Sturmian bounds for Li₂H₂⁷⁺ as a piece of the body-centred cubic lattice

Nuclei 1–4, of charges 1, 3, 3, 1, are fixed at (0,0,0), (0,0,2), (1,1,1) and (1,1,3), in units of 2.5/√3. An electron in ℝ³, at distances r₁, …, r₄ from them, has H = −½Δ − 1/r₁ − 3/r₂ − 3/r₃ − 1/r₄ in atomic units. We enclose its ground energy E.

Bounds are rounded outwards (lower ones down, upper ones up), and the ratios Mv/v up for E's lower bound and down for its upper one. Gaps and percentages of −E come from the printed bounds.

The point group C₂h makes the sites within {1,4} and {2,3} equivalent. The table gives the distances Rᵢⱼ, the potential of the other charges Zⱼ, and ⟨H⟩ (rounded up) in each nucleus's own 1s orbital. Distances, overlaps and matrices are shown rounded, but used unrounded.
site | to 1 | to 2 | to 3 | to 4 | Σ Zⱼ/Rᵢⱼ | 1s energy
1 | 0 | 2.89 | 2.5 | 4.79 | 2.45 | −2.90
2 | 2.89 | 0 | 2.5 | 2.5 | 1.95 | −6.44
Site 2 gives E ≤ −6.44, and merging all 8 units of charge gives E ≥ −32.

In the inner product of −½Δ + k²/2, k/rᵢ = Σₙ Pᵢₙ/n, where Pᵢₙ projects on the n² Sturmians of shell n about site i (hydrogen orbitals, all with exponent k). So H ≥ −k²/2 exactly when K = Σ ZᵢPᵢₙ/n is at most k (Birman–Schwinger). Past shell N, replacing 1/n by 1/(N+1) raises K and gives a lower bound on E, while replacing it by 0 gives an upper bound. As Σₙ Pᵢₙ = 1, either leaves a finite matrix.

For N = 1, K ≤ 4 + ½Σ ZᵢPᵢ₁, and that sum's nonzero eigenvalues are those of Mᵢⱼ = S(Rᵢⱼ)Zⱼ, with the overlap S(R) = (1+kR)e^(−kR). For a positive v, the top one lies between the least and greatest (Mv)ᵢ/vᵢ (Collatz–Wielandt). At k = 5.6, S(2.5) = 1.2×10⁻⁵ and the rest are under 0.0005. With v = 1 the greatest ratio is 3.001. So K ≤ 4 + 3.001/2 ≤ 5.6, and E ≥ −15.68.
For the upper bound, K ≥ Σ ZᵢPᵢ₁. At k = 3, S(2.5) = 0.0047, S(2.89) = 0.0017 and the rest are under 0.0005. With v = 1 on {2,3} alone the least ratio is 3.014. So K reaches 3.014 ≥ 3, and E ≤ −4.5.

More shells, with k tuned, give these bounds in interval arithmetic. Only functions invariant under C₂h are needed, as the ground state is positive.
N | functions | tail 8/(N+1) | lower | upper | gap/(−E) | time
1 | 2 | 4 | −15.2 | −4.5 | 166% | 40 ms
2 | 8 | 8/3 | −10.9 | −4.5 | 100% | 20 ms
3 | 20 | 2 | −9.04 | −4.67 | 68% | 20 ms
4 | 40 | 8/5 | −8.02 | −5.04 | 46% | 30 ms
6 | 112 | 8/7 | −7.07 | −5.79 | 20% | 60 ms
8 | 240 | 8/9 | −6.77 | −6.12 | 10% | 0.1 s
12 | 728 | 8/13 | −6.59 | −6.35 | 3.7% | 1.4 s
16 | 1632 | 8/17 | −6.54 | −6.41 | 2.0% | 5.8 s
17 | 1938 | 4/9 | −6.527 | −6.428 | 1.5% | 7.7 s
From N = 8 to 17 the gap falls like N^−2.5. At N = 17 the printed upper bound still doesn't beat site 2's single orbital, −6.44. An uncertified Ritz calculation in 226 Gaussians gives −6.487.

A cut only misprices the weight beyond it. Here, uncertified, are the N = 17 trial state's weights ⟨Pᵢₙ⟩ in percent, the Gaussians' ⟨1/rᵢ⟩ = −∂E/∂Zᵢ, and the same derivative of the N = 2 lower bound.
site | n=1 | 2 | 3 | 4 | 5 | 6 | 7 | 8 | n>8 | ⟨1/rᵢ⟩ | at N=2
1 | <0.1 | 0.1 | 0.6 | 3.6 | 11.3 | 17.1 | 14.2 | 11.6 | 41.5 | 0.377 | 1.55
2 | 47.5 | 2.7 | 0.8 | 2.6 | 7.2 | 10.0 | 6.9 | 4.3 | 18.0 | 1.67 | 3.11
So ⟨−½Δ⟩ ≈ −6.487 + 2×0.377 + 6×1.67 ≈ 4.3. Cutting only some sites from 12 shells to 2 drops the lower bound from −6.585 to −8.853 for {2,3} (35% of −E) and −8.046 for {1,4} (23%).

Changing the charge of {1,4}, at N = 12:
charge | E
0.25 | [−6.00, −5.82]
0.5 | [−6.19, −5.99]
0.75 | [−6.39, −6.17]
1 | [−6.59, −6.35]
1.25 | [−6.79, −6.52]
1.5 | [−6.98, −6.70]
E is concave in it, with slope −2⟨1/r₁⟩. So the chords from 1 to 0.25 and 1.5 prove 0.23 ≤ ⟨1/r₁⟩ ≤ 0.630.